Error bounds on the C8–C9 π bond order in psoralen

Psoralen, C₁₁H₆O₃, has the SMILES O=c1ccc2cc3ccoc3cc2o1, whose order numbers its heavy atoms. It is held planar, with these (y, z) in Å: O1 (1.30, 4.32), C2 (0.67, 3.29), C3 (−0.79, 3.17), C4 (−1.40, 1.96), C5 (−0.63, 0.74), C6 (−1.22, −0.54), C7 (−0.40, −1.66), C8 (−0.60, −3.10), C9 (0.64, −3.65), O10 (1.63, −2.69), C11 (1.00, −1.48), C12 (1.63, −0.25), C13 (0.78, 0.86), O14 (1.38, 2.09). Hydrogens lie on the outer bisectors, with C–H = 1.09 Å. Ĥ is the Coulomb Hamiltonian of 8 of its 16 valence π electrons (88 electrons in all are frozen) in 8 orbitals: π₅² π₆² π₇² π₈² of Hartree–Fock (RHF) in 6-31G, and the lowest 4 of the 6 virtual π combinations closest to the STO-3G space. Its rounded integrals define a finite-basis problem, not the continuum one. Energies are in mEh, with totals counted from E(RHF) = −644.341 Eh. The Fock levels are π₅ −439 (20% each on C4 and C7), π₆ −418 (22% on C12), π₇ −333 (21% on C6), π₈ −314, π₉ 118 (23% on C4), π₁₀ 168 (26% on C13), π₁₁ 223 (24% on C2) and π₁₂ 281 (28% on C8). Percentages are uncertified weights of orbitals on atoms and, below, of vectors in excitations i → a of the RHF determinant (only the largest are listed).

ψ is the lowest of 1764 ¹A′ states (in Cs), and A is the C8–C9 π bond order, ½(u†v + v†u) summed over spin, for their atomic p_x orbitals u and v. Operators are projected on these states. Atomic orbitals are the valence STO-3G functions, projected on all valence π orbitals, inactive ones included, and Löwdin-orthogonalized. Enclose ⟨A⟩ in ψ from the means E, a and standard deviations σ, Δ of Ĥ, A in trial states φ: the normalized Møller–Plesset wavefunctions through a given order. A sharp floor under the second level may be used. Bounds are rounded outwards. Widths are taken from the printed bounds; other table entries, intermediate steps and diagnostics use unrounded values.

As an exception, ratios quoted in the text come from the printed numbers. Bounds on sin θ are rounded up, and the worst-case cos θ down.

The one-electron matrix of A has the rounded eigenvalues −0.424, 0 (×6), 0.411, and the frozen electrons add 0.137. Filling the unrounded ones from either end with 4 pairs gives A₋ = −0.72 ≤ A ≤ A₊ = 0.96. Shell by shell, RHF gives 0.1373 (frozen electrons) + 2×0.0425 (π₅) + 2×0.1799 (π₆) + 2×0.0372 (π₇) + 2×0.1102 (π₈) ≈ 0.877. The determinant's Δ² = 2×0.0703² (π₅ → π₁₀) + 2×0.0631² (π₅ → π₁₂) + 2×0.0493² (π₆ → π₁₀) + 2×0.0455² (π₈ → π₁₂) + 2×0.0451² (π₇ → π₁₀) + 2×0.0319² (π₇ → π₁₂) + … ≈ 0.187², and its σ² = 201² is 7.1% π₆ π₈ → π₁₀ π₁₂, 5.8% π₈² → π₁₀² and 4.8% π₇ π₈ → π₁₀ π₁₁. The second ¹A′ level (64% π₈ → π₉), rounded down, is β = 204. A verified Cholesky factorization of Ĥ − β plus a rank-one term proves that only ψ lies below it (this step needs the whole matrix, and is not timed below).

Write ψ = φ cos θ + χ sin θ, with χ ⊥ φ. Any admixture of levels above β adds to the spread of φ's energy, so (Temple, Eckart) tan θ ≤ σ/(β − E), which for order 1 is 79.01/(204 + 46.5): at worst, sin θ = 0.301 and cos θ = 0.9536. If B ⪰ 0 has mean b in φ, Cauchy–Schwarz gives ⟨B⟩ ≥ ⟨ψ|B|φ⟩²/b ≥ (b cos θ − Δ sin θ)²/b for a positive bracket (Weinhold). Here a = 0.864 and Δ = 0.2316. For B = A + 0.72 the bracket is 1.584×0.9536 − 0.2316×0.301 = 1.441, so ⟨A⟩ ≥ −0.72 + 1.441²/1.584 ≈ 0.59. For B = 0.96 − A the bracket is 0.096×0.9536 − 0.2316×0.301 = 0.022, which adds next to nothing to A₊.

The same steps for each trial state, with the milliseconds taken to find it, give:
φ | dimension | ms | E | σ | a | Δ | sin θ ≤ | lower | upper
RHF | 1 | <0.1 | 0.0 | 201 | 0.877 | 0.187 | 0.702 | −0.09 | A₊
order 1 | 153 | 3 | −46.5 | 79.0 | 0.864 | 0.232 | 0.301 | 0.59 | A₊
order 2 | 1195 | 5 | −53.6 | 38.8 | 0.852 | 0.269 | 0.149 | 0.73 | 0.92
order 3 | 1747 | 7 | −55.3 | 20.1 | 0.846 | 0.287 | 0.0773 | 0.792 | 0.887
order 4 | 1764 | 10 | −55.7 | 10.6 | 0.843 | 0.296 | 0.0406 | 0.816 | 0.866
order 6 | 1764 | 14 | −55.8 | 2.89 | 0.840 | 0.302 | 0.0112 | 0.833 | 0.848
order 8 | 1764 | 18 | −55.8 | 0.764 | 0.8399 | 0.303 | 0.00295 | 0.8381 | 0.8418

The RHF value, 0.87703, is first excluded by order 4, and order 8 proves that correlation in this space lowers ⟨A⟩ by 0.0352 to 0.0390. The width at order 8 is 9.9% of 0.0372, the distance from RHF's 0.8770 to the uncertified true 0.8398.

Diagonalization (uncertified) gives E₀ = −55.81 and ⟨A⟩ = 0.83981, and locates the slack. For some of the trial states, the table compares the bound on sin θ that an exact E₀ would allow with the true value, and then shows what the error χ is made of and how much it changes ⟨A⟩:
φ | E − E₀ | Eckart's √((E − E₀)/(β − E₀)) | true sin θ | χ | unsigned cosine of χ and (A − a)φ | linear term, sin 2θ ⟨χ, Aφ⟩ | ⟨A⟩ − a
order 1 | 9.3 | 0.19 | 0.12 | 78% doubles | 0.25 | −0.015 | −0.024
order 2 | 2.2 | 0.092 | 0.061 | 65% doubles | 0.30 | −0.0098 | −0.012
order 3 | 0.56 | 0.047 | 0.031 | 57% doubles | 0.30 | −0.0052 | −0.0058
order 4 | 0.15 | 0.024 | 0.016 | 51% doubles | 0.28 | −0.0026 | −0.0027
order 6 | 0.010 | 0.0063 | 0.0040 | 45% doubles | 0.24 | −0.00058 | −0.00059

At order 2, the bound on sin θ is 2.4 times the truth: it allows for an error only 260 above E₀, while the root-mean-square excitation is 636.

With order 8's sin θ ≤ 0.00295, the same quantity at some other places is bounded too:
place | range | RHF | a | Δ | lower | upper
O1–C2 | [0.108, 0.945] | 0.825 | 0.8181 | 0.195 | 0.8169 | 0.8193
C2–C3 | [−0.072, 0.898] | 0.3393 | 0.3430 | 0.261 | 0.3414 | 0.3446
C3–C4 | [−0.27, 0.98] | 0.8745 | 0.8568 | 0.217 | 0.8554 | 0.8581
C4–C5 | [−0.24, 0.92] | 0.3688 | 0.3762 | 0.295 | 0.3744 | 0.3780
C5–C6 | [−0.21, 0.95] | 0.6272 | 0.6126 | 0.289 | 0.6109 | 0.6144
C6–C7 | [−0.23, 0.96] | 0.6416 | 0.6300 | 0.292 | 0.6282 | 0.6318
C7–C8 | [−0.43, 0.93] | 0.3857 | 0.3853 | 0.340 | 0.3833 | 0.3874

This proves the order C2–C3 < C4–C5 < C7–C8 < C5–C6 < C6–C7 < O1–C2 < C8–C9 < C3–C4, whereas RHF puts C8–C9 above C3–C4.